The best order of 6 unequal parallel dipoles in a linear harmonic trap

6 classical particles move on the x axis: 1 of kind A (moment q = 1, trap energy 0.5x²), 3 of kind B (moment q = 2, trap energy x²) and 2 of kind C (moment q = 6, trap energy 3x²). A pair at distance r adds qq′/r³. Find the order in the ground state, and enclose its energy E₀.

Bounds, including the cost of other orders, are rounded outwards (lower ones down, upper ones up), and the closest rival's energy down and its slack up. Percentages come from the printed bounds.

Clusters first. Write each trap energy as kx²/2. The k total 19, so Lagrange's identity bounds the trap energy below by Σ_pairs kk′r²/38, and each pair can be minimized alone.
pair | number | energy | best r | minimum
AB | 3 | (1/19)r² + 2/r³ | 2.245 | 0.4420
AC | 2 | (3/19)r² + 6/r³ | 2.245 | 1.3261
BB | 3 | (2/19)r² + 4/r³ | 2.245 | 0.8840
BC | 6 | (6/19)r² + 12/r³ | 2.245 | 2.6521
CC | 1 | (18/19)r² + 36/r³ | 2.245 | 7.9564
So E₀ ≥ 30.49. The sum of a triple's three such pair energies has the minimum (certified as below) ABB 2.230 (×3), ACB 4.981 (×6), ACC 12.101 (×1), BBB 3.502 (×1), BCB 7.266 (×6), BCC 16.132 (×3). Each pair lies in 4 triples, and dividing the total by 4 gives E₀ ≥ 36.04. The 15 clusters of 4, divided by 6, give 42.03. The 6 clusters of 5, divided by 4, give 48.03.

In a fixed order each pair energy is convex in x′ − x, so it lies above its tangent at trial positions, a constant force 3qq′/r⁴. The particles then decouple. With G the net force on one from the others, minimizing kx²/2 − Gx gives E ≥ E_trial − Σ (kx − G)²/(2k) for that whole order. Take ABCCBB at −3.65, −2.48, −1.01, 0.67, 2.07, 3.27. For each later particle, a row gives the distance, the pair energy and the force on that particle.
A₁ | 1.17, 1.249, 3.202 | 2.64, 0.326, 0.371 | 4.32, 0.074, 0.052 | 5.72, 0.011, 0.006 | 6.92, 0.006, 0.003
B₂ | 1.47, 3.778, 7.71 | 3.15, 0.384, 0.366 | 4.55, 0.042, 0.028 | 5.75, 0.021, 0.011
C₃ | 1.68, 7.592, 13.558 | 3.08, 0.411, 0.4 | 4.28, 0.153, 0.107
C₄ | 1.4, 4.373, 9.371 | 2.6, 0.683, 0.788
B₅ | 1.2, 2.315, 5.787
particle | G | kx | slack
A₁ | −3.634 | −3.65 | 0.00013
B₂ | −4.913 | −4.96 | 0.00055
C₃ | −5.984 | −6.06 | 0.00048
C₄ | 3.817 | 4.02 | 0.0034
B₅ | 4.018 | 4.14 | 0.0037
B₆ | 6.696 | 6.54 | 0.0061
The rows' pair energies sum to 1.666 + 4.225 + 8.156 + 5.056 + 2.315, and the trap adds 32.196. The minimum for ABCCBB is therefore in [53.599, 53.615].

trial for ABCCBB | lower | upper | gap/E₀
equal spacing 1.4 from −3.7, matched to the equilibrium | 10 | 57 | 88%
equilibrium rounded to 0.1 | 52.4 | 53.7 | 2.4%
equilibrium rounded to 0.01 | 53.599 | 53.615 | 0.030%
equilibrium rounded to 0.001 | 53.613284 | 53.613363 | 0.00015%
Measured from the final upper bound, the cluster bounds leave 43%, 33%, 22% and 10%.

The closest rival, ABBCCB, taken at −3.89, −2.74, −1.63, −0.29, 1.4, 2.99, has the unbalanced forces 0.097, −0.127, −0.224, 0.461, −0.22, 0.004, so it can't go below its energy less its slack, 54.640 − 0.044 = 54.596. Certifying all 30 orders (up to reflection) at their equilibria, in interval arithmetic, took 0.07 s. The table has the lowest 14 and the highest two.
rank | order | spacings | E, at least
1 | ABCCBB | 1.17, 1.47, 1.68, 1.40, 1.21 | 53.613358
2 | ABBCCB | 1.14, 1.11, 1.35, 1.68, 1.59 | 54.63
3 | BACCBB | 1.04, 1.26, 1.67, 1.40, 1.21 | 54.70
4 | ABCBCB | 1.16, 1.45, 1.30, 1.31, 1.58 | 55.66
5 | BABCCB | 1.00, 0.94, 1.34, 1.68, 1.59 | 56.03
6 | ACCBBB | 1.55, 1.70, 1.31, 1.06, 1.18 | 56.36
7 | BBACCB | 1.18, 0.91, 1.15, 1.68, 1.59 | 56.49
8 | ACBCBB | 1.54, 1.32, 1.30, 1.39, 1.20 | 56.55
9 | BBCACB | 1.20, 1.39, 1.13, 1.14, 1.57 | 56.70
10 | BACBCB | 1.03, 1.25, 1.30, 1.31, 1.57 | 56.79
11 | ABBCBC | 1.14, 1.10, 1.33, 1.30, 1.34 | 58.85
12 | ACBBCB | 1.53, 1.29, 0.98, 1.28, 1.56 | 59.44
13 | ABBBCC | 1.13, 1.08, 1.02, 1.28, 1.72 | 59.57
14 | BCABCB | 1.56, 1.10, 0.84, 1.27, 1.56 | 59.81
29 | CABBBC | 1.11, 0.83, 0.94, 0.95, 1.29 | 70.63
30 | CBABBC | 1.28, 0.81, 0.80, 0.95, 1.28 | 71.30
The first equilibrium's energy is at most 53.613359. So 53.613358 ≤ E₀ ≤ 53.613359, and the ground state is ABCCBB. Any inequivalent order costs at least 1.0 more, about 1.9% of E₀.